Casimir bounds for Fe₉ as a triangle of triangles

All 9 sites are Fe³⁺ (s = 5/2). H = Σ J Sᵢ·Sⱼ over 12 bonds (model values, cm⁻¹):
J = 20 on 1–2, 1–3, 1–9, 2–3, 3–4, 4–5, 4–6, 5–6, 6–7, 7–8, 7–9, 8–9
Bound E₀, the lowest of its 1.0×10⁷ energies, by splitting H into solvable pieces.

Bounds are rounded outwards (lower ones down, upper ones up). Gaps, the slack and its shares come from the printed numbers.

If H is a sum of pieces, E₀ is at least the sum of their lowest eigenvalues. S(A) sums the spins on the sites A, so S(A)² = Σ s(s+1) + 2Σ Sᵢ·Sⱼ. Two such spins of sizes a and b, coupled to c (written a ⊗ b → c), have S(A)·S(B) = [c(c+1) − a(a+1) − b(b+1)]/2. Images are under the 6 symmetries generated by (1 3)(4 9)(5 8)(6 7) and (1 4 7)(2 5 8)(3 6 9).

Minimizing each bond, E₀ ≥ −12×20×(5/2)×(5/2 + 1) = −2100. That would need S₁·S(2,3,9) = −3×8.75 = −26.25, below its minimum −21.25.

A star is a site with some of its neighbours. A linear program shares the couplings among stars:
  10 S₁·S(2,3,9) ≥ −10×(5/2)×(15/2 + 1) = −212.5; likewise S₃·S(1,2,4), S₄·S(3,5,6), S₆·S(4,5,7), S₇·S(6,8,9) and S₉·S(1,7,8)
  10 S₂·S(1,3) ≥ −10×(5/2)×(5 + 1) = −150; likewise S₅·S(4,6) and S₈·S(7,9)
Pairs in several pieces get their full J: 2×10 = 20 on 1–2, 1–3, 1–9 (and pairs equivalent by symmetry). So E₀ ≥ −6×212.5 − 3×150 = −1725. No weights do better: ⟨Sᵢ·Sⱼ⟩ = −7.5 on 1–2, 1–3, 2–3, 4–5, 4–6, 5–6, 7–8, 7–9, 8–9; −6.25 on 1–9, 3–4, 6–7 obeys all such inequalities at this energy. But it makes S(1,2,3)² = 26.25 + 2×(−3×7.5) = −18.75, below its minimum 0.75.

Adding triangles:
  10 S(1,2,3)² ≥ 10×(1/2)×(3/2) = 7.5; likewise S(4,5,6)² and S(7,8,9)²
  20 S₁·S₉ ≥ −20×(5/2)×(5/2 + 1) = −175; likewise S₃·S₄ and S₆·S₇
Subtract the squares' s(s+1) terms, 90×8.75 = 787.5. So E₀ ≥ 3×7.5 − 3×175 − 787.5 = −1290.

S(A)², S(B)² and S(A)·S(B) commute, so mixed pieces are solvable too, bonded or not:
  10 S₁·S(2,3,9) + 2.5 S(2,3,9)² is least at 5/2 ⊗ 9/2 → 2: 10×(−13.75) + 2.5×24.75 = −75.625 [6 images]
  −5 S₁·S(7,8) + 2.5 S(7,8)² is least at 5/2 ⊗ 2 → 9/2: −5×5 + 2.5×6 = −10 [6 images]
Pairs in several pieces get their full J: 10 + 2×5 = 20 on 1–2; 2×10 = 20 on 1–3, 1–9; 5 − 5 = 0 on 1–4, 1–8 (and pairs equivalent by symmetry). Subtract the squares' s(s+1) terms, 75×8.75 = 656.25. So E₀ ≥ −6×75.625 − 6×10 − 656.25 = −1170.

Any state's mean energy bounds E₀ from above. A collinear state with 3, 6, 9 down frustrates 1–2, 4–5, 7–8 and gives −9×125 + 3×125 = −750. In a coupled state Sᵢ acts as gᵢS(A) (projection theorem), with g = 1 at first. Joining A to B adds the energy K times the product S(A)·S(B), where K = Σ J gᵢgⱼ over the bonds between them:
  Align S(2,9) to 5: g = 1/2.
  S₁ with S(2,9), 5/2 ⊗ 5 → 5/2: product (8.75 − 8.75 − 30)/2 = −15, K = 2×20×(1/2) = 20, energy −300; g scales by (8.75 − 15)/8.75 = −5/7 and 12/7.
  S(1,2,9) with S₈, 5/2 ⊗ 5/2 → 2: product (6 − 8.75 − 8.75)/2 = −5.75, K = 20×(6/7) = 120/7, energy −690/7; g scales by 1/2 and 1/2.
  S(1,2,8,9) with S₆, 2 ⊗ 5/2 → 9/2: product (24.75 − 6 − 8.75)/2 = 5, K = 0, energy 0; g scales by (6 + 5)/24.75 = 4/9 and 5/9.
  S(1,2,6,8,9) with S₇, 9/2 ⊗ 5/2 → 2: product (6 − 24.75 − 8.75)/2 = −13.75, K = 20×(5/9) + 20×(2/9) + 20×(4/21) = 1220/63, energy −16775/63; g scales by (24.75 − 13.75)/6 = 11/6 and −5/6.
  S(1,2,6,7,8,9) with S₅, 2 ⊗ 5/2 → 3/2: product (3.75 − 6 − 8.75)/2 = −5.5, K = 20×(55/54) = 550/27, energy −3025/27; g scales by (6 − 5.5)/3.75 = 2/15 and 13/15.
  S(1,2,5…9) with S₃, 3/2 ⊗ 5/2 → 4: product (20 − 3.75 − 8.75)/2 = 3.75, K = 20×(−22/567) + 20×(44/945) = 88/567, energy 110/189; g scales by (3.75 + 3.75)/20 = 3/8 and 5/8.
  S(1,2,3,5…9) with S₄, 4 ⊗ 5/2 → 3/2: product (3.75 − 20 − 8.75)/2 = −12.5, K = 20×(5/8) + 20×(13/40) + 20×(11/216) = 1081/54, energy −27025/108.
So E₀ ≤ −300 − 690/7 − 16775/63 − 3025/27 + 110/189 − 27025/108 = −36955/36, with S = 3/2.

method | certified E₀ | relative gap to −1115.0
12 bonds | ≥ −2100.0 | 88%
+ 27 stars | ≥ −1725.0 | 55%
+ 3 triangles | ≥ −1290.0 | 16%
12 pieces as above | ≥ −1170.0 | 4.9%
SDP, ⟨O†O⟩ ≥ 0 for O linear in the spins (8 moments, <0.1 s) | ≥ −1312.6 | 18%
SDP, O quadratic (132 moments, 0.1 s) | ≥ −1142.2 | 2.4%
collinear | ≤ −750.0 | 33%
coupled | ≤ −1026.5 | 7.9%
matrix-product state (80 multiplets kept, S = 1/2, 2 s) | ≤ −1115.0 | 0

Uncertified ⟨Sᵢ·Sⱼ⟩, averaged over images, in the matrix-product state (coupled state in brackets): −4.27 (−4.16) on 1–2, −2.95 (−1.13) on 1–3, −7.09 (−7.65) on 1–9. The last split's slack, −1115 + 1170 = 55, divides among its pieces by how far their means in that state (from unrounded correlations) exceed their minima:
piece | mean | minimum | share with images
−5 S₁·S(7,8) + 2.5 S(7,8)² | −5.3 | −10 | 51%
10 S₁·S(2,3,9) + 2.5 S(2,3,9)² | −71.16 | −75.625 | 49%